Casimir bounds for Fe₁₂ as a 12-site fragment of the body-centred cubic lattice

All 12 sites are Fe³⁺ (s = 5/2). H = Σ J Sᵢ·Sⱼ over 14 bonds (model values, cm⁻¹):
J = 60 on 2–5, 2–6, 7–11, 8–11
J = 20 on 1–4, 1–5, 1–6, 3–6, 4–7, 6–9, 7–10, 7–12, 8–12, 9–12
Bound E₀, the lowest of its 2.2×10⁹ energies, by splitting H into solvable pieces.

Bounds, including those in the coupled state's steps, are rounded outwards (lower ones down, upper ones up). Gaps, the slack and its shares come from the printed numbers.

If H is a sum of pieces, E₀ is at least the sum of their lowest eigenvalues. S(A) sums the spins on the sites A, so S(A)² = Σ s(s+1) + 2Σ Sᵢ·Sⱼ. Two such spins of sizes a and b, coupled to c (written a ⊗ b → c), have S(A)·S(B) = [c(c+1) − a(a+1) − b(b+1)]/2. Images are under (1 12)(2 11)(3 10)(4 9)(5 8)(6 7).

Minimizing each bond, E₀ ≥ −10×20×(5/2)×(5/2 + 1) − 4×60×(5/2)×(5/2 + 1) = −3850. That would need S₆·S(1,2,3,9) = −4×8.75 = −35, below its minimum −27.5.

A star is a site with some of its neighbours. A linear program shares the couplings among stars:
  20 S₁·S(4,5,6) ≥ −20×(5/2)×(15/2 + 1) = −425; likewise S₁₂·S(7,8,9)
  60 S₂·S(5,6) ≥ −60×(5/2)×(5 + 1) = −900; likewise S₁₁·S(7,8)
  20 S₆·S(3,9) ≥ −20×(5/2)×(5 + 1) = −300; likewise S₇·S(4,10)
So E₀ ≥ −2×425 − 2×900 − 2×300 = −3250. Bicliques such as S(1,2)·S(5,6) gain nothing.

Any state's mean energy bounds E₀ from above. A collinear state with 4, 5, 6, 10, 11, 12 down satisfies every bond and gives −4×375 − 10×125 = −2750. In a coupled state Sᵢ acts as gᵢS(A) (projection theorem), with g = 1 at first. Joining A to B adds the energy K times the product S(A)·S(B), where K = Σ J gᵢgⱼ over the bonds between them:
  Align S(1,3,9) to 15/2: g = 1/3.
  Align S(4,10,12) to 15/2: g = 1/3.
  Align S(5,6) to 5: g = 1/2.
  Align S(7,8) to 5: g = 1/2.
  S₂ with S(5,6), 5/2 ⊗ 5 → 5/2: product (8.75 − 8.75 − 30)/2 = −15, K = 2×60×(1/2) = 60, energy −900; g scales by (8.75 − 15)/8.75 = −5/7 and 12/7.
  S(7,8) with S₁₁, 5 ⊗ 5/2 → 5/2: product (8.75 − 30 − 8.75)/2 = −15, K = 2×60×(1/2) = 60, energy −900; g scales by (30 − 15)/8.75 = 12/7 and −5/7.
  S(4,10,12) with S(7,8,11), 15/2 ⊗ 5/2 → 5: product (30 − 63.75 − 8.75)/2 = −21.25, K = 4×20×(1/3)×(6/7) = 160/7, energy −3400/7; g scales by (63.75 − 21.25)/30 = 17/12 and −5/12.
  S(2,5,6) with S(4,7,8,10,11,12), 5/2 ⊗ 5 → 15/2: product (63.75 − 8.75 − 30)/2 = 12.5, K = 0, energy 0; g scales by (8.75 + 12.5)/63.75 = 1/3 and 2/3.
  S(1,3,9) with S(2,4…8,10,11,12), 15/2 ⊗ 15/2 → 0: product (0 − 63.75 − 63.75)/2 = −63.75, K = 2×20×(17/54)×(1/3) + 4×20×(2/7)×(1/3) = 6700/567, energy < −753.3.
So E₀ ≤ −2×900 − 3400/7 − 753.3 < −3039.0, with S = 0.

method | certified E₀ | relative gap to −3112.8
14 bonds | ≥ −3850.0 | 24%
+ 36 stars | ≥ −3250.0 | 4.4%
+ 2 bicliques | ≥ −3250.0 | 4.4%
+ mixtures of S(A)², S(B)², S(A)·S(B) on pairs, ≤ 6 connected sites, stars or bicliques (0.3 s) | ≥ −3250.0 | 4.4%
SDP, ⟨O†O⟩ ≥ 0 for O linear in the spins (36 moments, <0.1 s) | ≥ −3850.1 | 24%
SDP, O quadratic (1167 moments, 2 s) | ≥ −3116.6 | 0.12%
collinear | ≤ −2750.0 | 12%
coupled | ≤ −3039.0 | 2.4%
matrix-product state (80 multiplets kept, S = 0, 2 s) | ≤ −3112.8 | 0

Uncertified ⟨Sᵢ·Sⱼ⟩, averaged over images, in the matrix-product state (coupled state in brackets): −7.23 (−6.69) on 1–4, −6.76 (−6.07) on 1–5, −6.49 (−6.07) on 1–6, −7.60 (−7.50) on 2–5, −7.15 (−7.50) on 2–6, −6.74 (−6.07) on 3–6, −6.36 (−6.07) on 4–7. The last split's slack, −3112.8 + 3250 = 137.2, divides among its pieces by how far their means in that state (from unrounded correlations) exceed their minima:
piece | mean | minimum | share with images
20 S₆·S(3,9) | −262 | −300 | 55%
20 S₁·S(4,5,6) | −409.7 | −425 | 22%
60 S₂·S(5,6) | −884.7 | −900 | 22%
Rounding makes the shares total 99%.